Three strictly correlated electrons in a power-law dot with a Gaussian core

In the continuous plane, three electrons have a density ρ that is the sum of a part ∝ exp(−r²), holding 1, and a part ∝ (1 + r²/36)⁻⁵, holding 2. Pairs at distance d repel with w = exp(−d/2)/d. V is the least mean repulsion of any plan, a joint distribution of the 3 positions with density ρ.

Bounds on V are rounded outwards (lower ones down, upper ones up), and percentages come from the printed numbers unless stated otherwise.

A first bound uses only ∫r²ρ = 1·1 + 2·12 = 25. As Σ_{i<j} d² = 3Σ|r_i|² − |Σr_i|², the mean d² of the 3 pairs is at most 1·25 = 25, and since w is falling and convex in d², V is at least 3 times w at that d²: V ≥ 0.049.

Upper bounds. The mean number N(r) within r is 1, 2 at r = 1.15, 2.61. Cut ρ into 1200 thin annuli of equal weight, deal them into 400 equally likely configurations, optimize each one's angles and rotate it at random. Placing electrons at N(r) = t, 1 + t, 2 + t for 0 < t < 1 gives V ≤ 0.217365, the zigzag t, 2 − t, 2 + t gives 0.178484, and annealing the deal gives 0.178319 (5 s).

Lower bounds. Suppose w ≥ g = u(r) + u(r′) + Σ_{l≤L} K_l(r, r′) cos lθ at all radii and mutual angles θ, where each kernel K_l is positive semidefinite. Summed over all pairs and self-pairs, its term is a sum of squared multipole moments, which average at least those of ρ (zero for l > 0). So V ≥ 2∫ρu + ½∬ρρK₀ − ½Σ∫ρK_l(r, r). A semidefinite program finds g in 18 radial splines, and interval arithmetic checks it everywhere, lowering it slightly where needed. Gaps to the best plan are relative to its repulsion:
L | unknowns | V ≥ | gap | time | g at r = r′ = 1.7
0 | 171 | 0.152336 | 15% | 6 s | 0.0537
1 | 342 | 0.178053 | 0.15% | 6 s | 0.1090 + 0.0625 cos θ
2 | 513 | no gain | 0.15% | 6 s | 0.1088 + 0.0621 cos θ
3 | 684 | no gain | 0.15% | 8 s | 0.1090 + 0.0624 cos θ
Terms of g under 0.00005 in size are left out.

So 0.178053 ≤ V ≤ 0.178319. What follows is uncertified. In the best plan, multipole fluctuations account for 20% of the unrounded gap (l = 0) and 25% (l = 1). The rest is any other l, w − g on the plan's pairs, and discretization.

The bound's derivative approximates the Kantorovich potential v = δV/δρ; a trap −v would balance the repulsion. The last three columns are averages over the best plan, for an electron at r and for the count within r:
r | N(r) | ρ | v − v(5.3) | outward force | distance to nearest neighbour | count's variance
0.42 | 0.20 | 0.34 | 0.373 | 0.096 | 2.6 | 0.16
0.79 | 0.60 | 0.24 | 0.332 | 0.12 | 2.4 | 0.24
1.1 | 0.95 | 0.15 | 0.292 | 0.13 | 2.3 | 0.05
1.4 | 1.24 | 0.099 | 0.251 | 0.13 | 2.3 | 0.20
1.7 | 1.48 | 0.066 | 0.212 | 0.13 | 2.4 | 0.25
2.2 | 1.78 | 0.040 | 0.154 | 0.11 | 2.6 | 0.20
2.8 | 2.09 | 0.027 | 0.0981 | 0.080 | 2.9 | 0.14
3.6 | 2.42 | 0.015 | 0.0489 | 0.047 | 3.7 | 0.24
5.3 | 2.80 | 0.0040 | 0 | 0.016 | 5.3 | 0.16

How closely the rounded series for g follow w at r = r′ = 1.7:
θ | w | L = 1
15° | 1.8049 | 0.1694
30° | 0.7319 | 0.1631
45° | 0.4010 | 0.1532
60° | 0.2514 | 0.1403
75° | 0.1716 | 0.1252
90° | 0.1250 | 0.1090
105° | 0.0962 | 0.0928
120° | 0.0779 | 0.0778
150° | 0.0589 | 0.0549
180° | 0.0537 | 0.0465

Each program's dual is a relaxed pair distribution. In any plan 3 + 2⟨Σ_{i<j} cos lθ⟩ is a mean square, but these distributions need to keep it nonnegative only for l ≤ L:
l | L = 1 | plan
1 | 0.5 | 0.5
2 | 0.9 | 0.8
3 | 5 | 4
4 | 4 | 5
5 | 2.2 | 1.2
6 | 1.7 | 2.4

Some of the plan's configurations, as radii and angles from the outermost, with their repulsion before rounding:
3.1 at 0°, 2.4 at 125°, 0.29 at 262°: repulsion 0.185
3.4 at 0°, 2.0 at 115°, 0.53 at 268°: repulsion 0.188
2.3 at 0°, 2.2 at 112°, 0.71 at 237°: repulsion 0.230
4.7 at 0°, 1.4 at 103°, 0.88 at 273°: repulsion 0.169
6.6 at 0°, 1.2 at 95°, 1.1 at 272°: repulsion 0.150